Closed walks for free fermions on a graph of ten sites and 18 bonds

Each site has one fermion mode, and the number of particles is free. Enclose the lowest eigenvalue E₀ of
  (a) H = (−2c₁†c₂ − c₁†c₃ − c₁†c₄ − 2c₂†c₄ − c₂†c₅ − c₃†c₅ − 2c₃†c₆ − 2c₄†c₅ − c₄†c₆ − c₄†c₇ − c₄†c₈ − 2c₅†c₆ − c₅†c₉ − c₅†c₁₀ − 2c₇†c₈ − c₇†c₉ − c₈†c₁₀ − 2c₉†c₁₀ + h.c.) + 2c₁†c₁ + c₂†c₂ + 2c₃†c₃ + c₄†c₄ + c₅†c₅ + c₆†c₆ + 2c₇†c₇ + 2c₈†c₈ + 2c₉†c₉ + 2c₁₀†c₁₀
  (b) H = (−c₁†c₂ − c₁†c₃ + c₁†c₄ + c₂†c₄ − 2c₂†c₅ + c₃†c₅ − c₃†c₆ + c₄†c₅ − 2c₄†c₆ + c₄†c₇ + c₄†c₈ + c₅†c₆ + c₅†c₉ + c₅†c₁₀ − 2c₇†c₈ + c₇†c₉ + c₈†c₁₀ − 2c₉†c₁₀ + h.c.)
  (c) H = (−c₁†c₂ − c₁†c₃ − c₁†c₄ − 2c₂†c₄ − 2c₂†c₅ − c₃†c₅ − c₃†c₆ − 2c₄†c₅ − 2c₄†c₆ − c₄†c₇ − c₄†c₈ − 2c₅†c₆ − c₅†c₉ − c₅†c₁₀ − c₇†c₈ − 2c₇†c₉ − 2c₈†c₁₀ − c₉†c₁₀ + h.c.) + 2c₁†c₁ + c₂†c₂ + 2c₃†c₃ + c₄†c₄ + c₅†c₅ + c₆†c₆

Bounds, including intermediate ones, are rounded outwards (lower ones down, upper ones up). Percentages come from the rounded numbers as printed.

(a) Let T be the one-particle matrix. Filling its negative levels gives E₀ = (tr T − S)/2, with S = tr |T|. S is bounded through the traces of powers of T, which are sums over closed walks. Here tr T = 16. Applied to each site's unit vector, T, T² and T³ give
  site 1 (and 3, in another order): (2, −2, −1, −1, 0, 0, 0, 0, 0, 0), (10, −4, −4, 1, 5, 3, 1, 1, 0, 0), (31, −31, −29, −16, 5, 0, −1, −1, −6, −6)
  site 2 (and 6): (−2, 1, 0, −2, −1, 0, 0, 0, 0, 0), (−4, 10, 3, 0, 2, 4, 2, 2, 1, 1), (−31, 16, 0, −28, −21, −6, −1, −1, −4, −4)
  site 4 (and 5): (−1, −2, 0, 1, −2, −1, −1, −1, 0, 0), (1, 0, 5, 13, 0, 2, −1, −1, 3, 3), (−16, −28, 5, 12, −41, −21, −16, −16, 1, 1)
  site 7 (and 8, 9, 10): (0, 0, 0, −1, 0, 0, 2, −2, −1, 0), (1, 2, 0, −1, 3, 1, 10, −7, −4, 4), (−1, −1, −6, −16, 1, −4, 39, −37, −29, 20)
Their squared norms add up to tr T² = 2·10 + 2·10 + 2·13 + 4·10 = 106, tr T⁴ = 2·169 + 2·155 + 2·219 + 4·197 = 1874 and tr T⁶ = 2·3118 + 2·2512 + 2·3845 + 4·4442 = 36718. By Hölder's inequality, √((tr T²)³/tr T⁴) ≤ S ≤ √(n tr T²) for n sites. That is √(106³/1874) ≤ S ≤ √(10·106), or 25.2100 ≤ S ≤ 32.5577.

By the rows' sums of absolute values, every level has a size x between 0 and 9. Sum over the levels a polynomial that is nonnegative there, and whose only odd power is x:
  (x − 3)²(9 − x)(x + 15) = −x⁴ + 162x² − 864x + 1215, so S ≤ (−1874 + 162·106 + 1215·10)/864 = 3431/108 ≤ 31.7686
  (x² − 6x + 7)²(x² + 12x + 43) = x⁶ − 51x⁴ + 1191x² − 3024x + 2107, so S ≤ (36718 − 51·1874 + 1191·106 + 2107·10)/3024 ≤ 29.2527
Finally, E₀ = (16 − S)/2.

Hence −6.6264 ≤ E₀ ≤ −4.6050, a gap of 16% of the upper bound's depth below the spectrum's mean (at 8). Numerically (uncertified) E₀ ≈ −6.2067, so the upper bound has 79% of the slack.

(b) Here tr T = 0. Applied to each site's unit vector, T, T² and T³ give
  site 1 (and 3): (0, −1, −1, 1, 0, 0, 0, 0, 0, 0), (3, 1, 0, −1, 2, −1, 1, 1, 0, 0), (−2, −8, 0, 10, −4, 4, −3, −3, 3, 3)
  site 2 (and 6): (−1, 0, 0, 1, −2, 0, 0, 0, 0, 0), (1, 6, −1, −3, 1, −4, 1, 1, −2, −2), (−8, −6, 4, 18, −24, 8, −7, −7, 6, 6)
  site 4 (and 5): (1, 1, 0, 0, 1, −2, 1, 1, 0, 0), (−1, −3, 2, 9, −4, 1, −2, −2, 2, 2), (10, 18, −4, −14, 22, −24, 15, 15, −10, −10)
  site 7 (and 8, 9, 10): (0, 0, 0, 1, 0, 0, 0, −2, 1, 0), (1, 1, 0, −2, 2, −2, 6, 1, 0, −4), (−3, −7, 3, 15, −10, 6, −4, −18, 16, 3)
So tr T² = 2·3 + 2·6 + 2·9 + 4·6 = 60, tr T⁴ = 2·18 + 2·74 + 2·128 + 4·67 = 708 and tr T⁶ = 2·236 + 2·1250 + 2·2346 + 4·1033 = 11796. By Hölder's inequality, √(60³/708) ≤ S ≤ √(10·60), or 17.4666 ≤ S ≤ 24.4949.

Now x ≤ 7:
  (2x − 5)²(7 − x)(x + 12) = −4x⁴ + 411x² − 1805x + 2100, so S ≤ (−4·708 + 411·60 + 2100·10)/1805 ≤ 23.7275
  (x² − 6x + 7)²(x² + 12x + 43) = x⁶ − 51x⁴ + 1191x² − 3024x + 2107, so S ≤ (11796 − 51·708 + 1191·60 + 2107·10)/3024 ≤ 22.5589
  x(x − 3)²(7 − x)(13x² + 169x + 600) = −13x⁶ + 934x⁴ − 19953x² + 37800x, so S ≥ (13·11796 − 934·708 + 19953·60)/37800 = 3191/175 ≥ 18.2342
Finally, E₀ = −S/2.

Hence −11.2795 ≤ E₀ ≤ −9.1171, a gap of 24% of the upper bound's depth below the spectrum's mean (at 0). Numerically E₀ ≈ −10.6797, so the upper bound has 72% of the slack.

(c) Here tr T = 8. Applied to each site's unit vector, T, T² and T³ give
  site 1 (and 3): (2, −1, −1, −1, 0, 0, 0, 0, 0, 0), (7, −1, −4, −1, 5, 3, 1, 1, 0, 0), (20, −16, −23, −24, 7, −1, 0, 0, −7, −7)
  site 2 (and 6): (−1, 1, 0, −2, −2, 0, 0, 0, 0, 0), (−1, 10, 3, 1, 0, 8, 2, 2, 2, 2), (−16, 9, −1, −38, −45, 3, −7, −7, −6, −6)
  site 4 (and 5): (−1, −2, 0, 1, −2, −2, −1, −1, 0, 0), (−1, 1, 5, 16, 4, 0, 0, 0, 4, 4), (−24, −38, 7, 7, −43, −45, −24, −24, −8, −8)
  site 7 (and 8, 9, 10): (0, 0, 0, −1, 0, 0, 0, −1, −2, 0), (1, 2, 0, 0, 4, 2, 6, 1, 0, 4), (0, −7, −7, −24, −8, −6, −1, −14, −20, −6)
So tr T² = 2·7 + 2·10 + 2·16 + 4·6 = 90, tr T⁴ = 2·103 + 2·191 + 2·331 + 4·78 = 1562 and tr T⁶ = 2·1909 + 2·3986 + 2·7272 + 4·1407 = 31962. By Hölder's inequality, √(90³/1562) ≤ S ≤ √(10·90), or 21.6034 ≤ S ≤ 30.

Now x ≤ 10:
  (x − 3)²(10 − x)(x + 16) = −x⁴ + 187x² − 1014x + 1440, so S ≤ (−1562 + 187·90 + 1440·10)/1014 ≤ 29.2584
  (x² − 6x + 7)²(x² + 12x + 43) = x⁶ − 51x⁴ + 1191x² − 3024x + 2107, so S ≤ (31962 − 51·1562 + 1191·90 + 2107·10)/3024 = 5035/189 ≤ 26.6403
Finally, E₀ = (8 − S)/2.

Hence −9.3202 ≤ E₀ ≤ −6.8017, a gap of 23% of the upper bound's depth below the spectrum's mean (at 4). Numerically E₀ ≈ −8.6110, so the upper bound has 72% of the slack.